A bulk donor with Weyl spin–orbit coupling

In effective atomic units, H = ½p² + 0.2σ·p − 1/r, with Pauli matrices σ. Enclose E, the lowest level with total angular momentum J = 1/2, in the 3D continuum.

Bounds are rounded outwards (lower ones down, upper ones up), and each ε up to which W ≥ 0 is proved is rounded down. Gaps and percentages come from the printed numbers.

Without the attraction, H₀ has the lowest band ½p² − √((0.2p_x)² + (0.2p_y)² + (0.2p_z)²). Its minimum is at |p| = 0.2, where the energy is E₀ = −0.2²/2 = −0.02.

Absorbing the coupling into a matrix gauge field costs at most (0.04 + 0.04 + 0.04)/2, so the diamagnetic inequality gives E ≥ −0.5 − 0.06 = −0.56. Giving 0.415p² to the attraction puts its lowest level in this sector, n = 1, at −0.5/0.83. Then the band of H₀ − 0.415p² starts at −0.2²/0.34 = −2/17. Together, E ≥ −0.7201. From above, the trial function e^(−λr) with nℓ = 1s has ⟨H⟩ = 0.5λ² − λ, and λ = 1 gives E ≤ −0.5.

To prove E ≥ ε, show that H − ε has no negative eigenvalue. For a share t of the kinetic energy, write H − ε = [t(p² + λ²)/2 − 1/r] + W. The bracket is diagonal in the Sturmians, which are Coulomb functions with the common exponent λ and ⟨1/r⟩ = 1, here times i^ℓ. Its entries are tλn − 1, with n = radial nodes + ℓ + 1, so only the first few are negative. If W ≥ 0, then W ≥ WP(PWP)⁻¹PW for any projector P (Aronszajn), and with P on a few Sturmians that leaves a finite matrix. For one function φ, with w = ⟨s, Wφ⟩ on each Sturmian s, the determinant changes sign, so that one negative eigenvalue is lifted, if ⟨φ, Wφ⟩ + Σw²/(tλn − 1) < 0. Sturmians left out of a table have w = 0.

Take t = 0.778, λ = 1.1 and ε = −0.5616. Then the band of H₀ − 0.389p² starts at −0.2²/0.444 = −10/111. That is at least ε + tλ²/2 = −0.09091, so W ≥ 0. For the single Sturmian φ with nℓ = 1s,
  Wφ = [0.2442/r − 0.0434 + 0.2σ·p]φ.
The table has each operator's element between s and φ at λ = 1. By scaling, w is their sum with the weights −0.0434/1.1 ≈ −0.039455 and 0.2, plus 0.2442 for s = φ.
s (nℓ) | overlap | σ·p | w | tλn − 1 | w²/(tλn − 1)
1s | 1 | 0 | 0.20475 | −0.1442 | −0.29073
2s | −√2/2 | 0 | 0.027899 | 0.7116 | 0.00109
2p | 0 | −√6/2 | −0.24495 | 0.7116 | 0.084318
The last column and ⟨φ, Wφ⟩ = 0.20475 add up to −5.7e-4 < 0. That lifts the bracket's only negative entry, so E ≥ −0.5616.

A mixture φ = Σ c·s does better, at t = 0.77, λ = 1.1 and ε = −0.557. Then the band of H₀ − 0.385p² starts at −0.2²/0.46 = −2/23. That covers ε + tλ²/2 = −0.09115. With ⟨X⟩ for ⟨s, Xφ⟩ at λ = 1.1,
  w = ⟨s, Wφ⟩ = 0.253·n·c − 0.048⟨1⟩ + 0.2⟨σ·p⟩.
s (nℓ) | c | ⟨1⟩ | ⟨σ·p⟩ | w | tλn − 1 | w²/(tλn − 1)
1s | 5 | 4.545 | −1.225 | 0.8018 | −0.153 | −4.202
2s | 0 | −3.214 | 0 | 0.1543 | 0.694 | 0.03431
2p | 1 | 1.818 | −6.124 | −0.8061 | 0.694 | 0.9363
3s | 0 | 0 | 0.7071 | 0.1414 | 1.541 | 0.013
3p | 0 | −0.9091 | 0 | 0.04364 | 1.541 | 0.0012
Here Σ cw = 3.203 and the last column sums to −3.217. Their total is negative, so E ≥ −0.557.

Now P takes all Sturmians with n ≤ N. The upper bound is Rayleigh–Ritz's in the same shells, with its own λ, and both are checked in interval arithmetic.
N | functions | λ | t | lower | upper | gap/binding | seconds, given λ
1 | 1 | 1.1 | 0.778 | −0.5613 | −0.500 | 0.11 | 0.008
2 | 3 | 1.1 | 0.773 | −0.55616 | −0.55546 | 0.0013 | 0.009
3 | 5 | 1.1 | 0.773 | −0.5560550 | −0.556040 | 2.8e-5 | 0.009
5 | 9 | 1.1 | 0.77 | −0.5560534458 | −0.5560534431 | 5.0e-9 | 0.007
The binding energy obeys 0.5360534431 ≤ E₀ − E ≤ 0.5360534458, and relative gaps use its lower end. The earlier lower bounds fall short of the best upper one by 0.74% (diamagnetic inequality), 31% (shared kinetic energy), 1.0% (one-function projection) and 0.18% (mixture).

Perturbation theory from −1/2 adds −0.06 (ℓ = 1) at second order. Its total, −0.56000, is below the best lower bound by 0.74% of the binding energy.

At N = 3 and λ = 1.1, a small t leaves more Sturmians with tλn < 1, and a large t makes W ≥ 0 fail sooner:
t | 1/(tλ) | W ≥ 0 is proved up to ε = | lower
0.08 | 11.4 | −0.0702 | none found
0.2 | 4.55 | −0.1460 | none found
0.4 | 2.27 | −0.2754 | −0.556092
0.773 | 1.18 | −0.5558 | −0.5560550
0.88 | 1.03 | −0.6991 | −0.700

The best Ritz function's moments (uncertified), with the first trial's in brackets, are ⟨1/r⟩ ≈ 1.01 (1.00), ⟨r⟩ ≈ 1.49 (1.50) and ⟨σ·p⟩ ≈ −0.528 (0). The weights of ℓ = 0 and 1 are 0.9098 and 0.0902.

Other levels, bounded the same way:
sector | level | lower | upper | level − E ≥ | ≤
J = 3/2 | 1 | −0.19153 | −0.19152 | 0.36452 | 0.36454
J = 5/2 | 1 | −0.11773 | −0.11772 | 0.43832 | 0.43834

Varying a factor on the coupling:
factor | E₀ | binding at least | at most
0.3 | −0.0018 | 0.50356 | 0.50357
0.7 | −0.0098 | 0.51856 | 0.51857
1 | −0.02 | 0.53605 | 0.53606
1.4 | −0.0392 | 0.56531 | 0.56532